Ground state of 5 logarithmic charges on the interval (−1, 2) beside 3 fixed charges

5 classical unit charges move on the interval (−1, 2), with the pair energy −ln|x − x′|. Each also has the energy U(x) = −ln|x + 1| − ln|x| − 3 ln|x − 2|, from a charge 1 fixed at −1, a charge 1 fixed at 0 and a charge 3 fixed at 2. Find the lowest energy E₀, and how many charges lie on each side of 0.

Bounds, including the cost of any other n, are rounded outwards (lower ones down, upper ones up). Gaps come from the printed bounds.

With the order fixed, and the number n of charges left of 0, every term is convex, so the energy lies above its tangent plane and a stationary point is that sector's minimum. Following Stieltjes, let y = Π(x − x_i). The force on x_i from the other mobile charges is y″/(2y′), and must equal U′ = −1/(x + 1) − 1/x − 3/(x − 2). So (x³ − x² − 2x)y″ + (10x² − 4)y′ vanishes at all 5 zeros of y, and is a multiple of y. The leading power fixes the factor as 70x + λ, with λ still free.

Moving 70xy to the left leaves a tridiagonal eigenvalue problem for λ:
1 ↦ −70x
x ↦ −60x² − 4
x² ↦ −48x³ − 2x² − 12x
x³ ↦ −34x⁴ − 6x³ − 24x²
x⁴ ↦ −18x⁵ − 12x⁴ − 40x³
x⁵ ↦ −20x⁵ − 60x⁴
The leading minors of λ minus this matrix, by the three-term recursion, are
λ
λ² − 280
λ³ + 2λ² − 1000λ − 560
λ⁴ + 8λ³ − 2140λ² − 6560λ + 319200
λ⁵ + 20λ⁴ − 3404λ³ − 34960λ² + 1600480λ + 4592000
λ⁶ + 40λ⁵ − 4084λ⁴ − 111680λ³ + 3212480λ² + 43686400λ − 252896000

The last has 6 real roots. Each gives a y with a different n, as isolating its zeros in interval arithmetic shows, so every sector is covered. Σx and E use the unrounded zeros.
λ | Σx | zeros | n | E, at least
−67.891 | −2.661 | −0.928, −0.769, −0.549, −0.31, −0.105 | 5 | 5.9219
−39.091 | −1.061 | −0.911, −0.715, −0.447, −0.17, 1.181 | 4 | −0.3602
−15.5 | 0.25 | −0.889, −0.643, −0.306, 0.757, 1.331 | 3 | −3.4138
4.547 | 1.364 | −0.859, −0.538, 0.422, 0.925, 1.414 | 2 | −3.827815
26.068 | 2.559 | −0.8, 0.223, 0.608, 1.048, 1.48 | 1 | −1.6939
51.867 | 3.993 | 0.131, 0.403, 0.762, 1.157, 1.54 | 0 | 3.5392
Each sector attains its E, so −3.827815 ≤ E₀ ≤ −3.827814, with n = 2. Any other n costs at least 0.41 more. For n = 2, y ≈ x⁵ − 1.364x⁴ − 1.101x³ + 1.378x² + 0.2900x − 0.2551.

Cluster bounds, for comparison. Averaging over all subsets of m charges, E is 20/(m(m − 1)) times the mean energy of a subset in the weaker field tU, with t = (m − 1)/4. The same equation gives a subset's minimum. The last column is the gap per pair, relative to the unit coupling.
m | t | best positions | minimum | factor | lower bound | gap
2 | 1/4 | −0.776, 1.131 | −1.08848 | 10 | −10.885 | 71%
3 | 1/2 | −0.794, 0.48, 1.33 | −1.89079 | 10/3 | −6.303 | 25%
4 | 3/4 | −0.859, −0.468, 0.655, 1.333 | −3.01362 | 5/3 | −5.023 | 12%